Quenched free energy of a disordered helix–coil chain

In this Zimm–Bragg model each unit of an infinite polymer is coil or helix. A step adds a unit, with weight u if coil or v if helix, times x unless it is the first unit of a helix. Steps are independently of type A with x = 4 or B with x = 2, with probabilities 2/3 and 1/3, and u = 1 and v = 2 throughout. Bound γ = lim ⟨ln Z⟩/N = −βf per step.

Bounds are rounded outwards (lower ones down, upper ones up), and the gaps between them come from the printed numbers.

The state is the last unit, coil or helix. From the old state (row) to the new (column), the transfer matrices are A = [4 2; 4 8] and B = [2 2; 2 4].

By Jensen, averaging Z itself bounds γ from above: (2/3)A + (1/3)B = [10 6; 10 20]/3 has the characteristic polynomial 9λ² − 90λ + 140 and top eigenvalue (15 + √85)/3 ≈ 8.0732, so γ ≤ 2.0886. Multiplying each type's matrix by some c > 0 only adds ⟨ln c⟩ to γ, but can improve this annealed bound (Morita). Annealing shifts the types' frequencies to 0.782 and 0.218, and c = (4, 7) counters that. It gives [46 30; 46 92]/3, with eigenvalue (69 + √1909)/3 ≈ 37.5640, and subtracting (2/3) ln 4 + (1/3) ln 7 leaves γ ≤ 2.0533. Such weights on runs of 2, 3 and 4 steps give 2.0531227, 2.0531225 and 2.0531225. From below, ln Z is convex in the entries' logarithms, so each entry may be replaced by its geometric mean: [3.1748 2; 3.1748 6.3496] has eigenvalue 7.7404, and γ ≥ 2.0464.

End the product of matrices with the column e = (1, 2), which doesn't change γ. A step M after the k steps W multiplies Z by a weighted mean of the ratios of WMe's components to We's, whatever came earlier. So the mean logarithms of the least and greatest ratio bound γ.
k = 0: Ae = (8, 20): 8 to 10; Be = (6, 10): 5 to 6. So (2/3) ln 8 + (1/3) ln 5 ≤ γ ≤ (2/3) ln 10 + (1/3) ln 6, or 1.922 ≤ γ ≤ 2.133.
k = 1: AAe = (72, 192): 9 to 48/5; ABe = (44, 104): 26/5 to 11/2; BAe = (56, 96): 28/3 to 48/5; BBe = (32, 52): 26/5 to 16/3. So (4/9) ln 9 + (1/3) ln(26/5) + (2/9) ln(28/3) ≤ γ ≤ (2/3) ln(48/5) + (2/9) ln(11/2) + (1/9) ln(16/3), or 2.022 ≤ γ ≤ 2.073.
k = 2: AAAe = (672, 1824): 28/3 to 19/2; AABe = (384, 1008): 21/4 to 16/3; ABAe = (416, 992): 104/11 to 124/13; ABBe = (232, 544): 68/13 to 58/11; BAAe = (528, 912): 66/7 to 19/2; BABe = (296, 504): 21/4 to 37/7; BBAe = (304, 496): 19/2 to 124/13; BBBe = (168, 272): 68/13 to 21/4. So 2.046 ≤ γ ≤ 2.058.
k = 3: AAAAe = (6336, 17280): 66/7 to 180/19; AAABe = (3552, 9600): 100/19 to 37/7; AABAe = (3648, 9600): 19/2 to 200/21; AABBe = (2016, 5280): 110/21 to 21/4; ABAAe = (3936, 9408): 123/13 to 294/31; ABABe = (2192, 5216): 163/31 to 137/26; ABBAe = (2208, 5184): 276/29 to 162/17; ABBBe = (1216, 2848): 89/17 to 152/29; BAAAe = (4992, 8640): 104/11 to 180/19; BAABe = (2784, 4800): 100/19 to 58/11; BABAe = (2816, 4800): 352/37 to 200/21; BABBe = (1552, 2640): 110/21 to 194/37; BBAAe = (2880, 4704): 180/19 to 294/31; BBABe = (1600, 2608): 163/31 to 100/19; BBBAe = (1600, 2592): 200/21 to 162/17; BBBBe = (880, 1424): 89/17 to 110/21. So 2.0515 ≤ γ ≤ 2.0542.

Gaps are relative to the plain annealed bound's excess over the last row's midpoint, 0.0355.
k | sequences | γ ≥ | γ ≤ | gap | time
3 | 16 | 2.0515 | 2.0542 | 7.6% | <0.01 s
4 | 32 | 2.05276 | 2.05336 | 1.7% | <0.01 s
5 | 64 | 2.05304 | 2.05318 | 0.39% | <0.01 s
6 | 128 | 2.053104 | 2.053135 | 0.087% | <0.01 s
7 | 256 | 2.0531183 | 2.0531252 | 0.019% | <0.01 s
8 | 512 | 2.0531215 | 2.0531231 | 0.0045% | <0.01 s
10 | 2,048 | 2.053122427 | 2.053122507 | 0.00023% | 0.02 s

The periodic chain ABA = [112 152; 256 368] grows at 2.0545 per step, above γ. Long pure stretches, with eigenvalues 6 + 2√3 and 3 + √5, give 2.0502, below γ.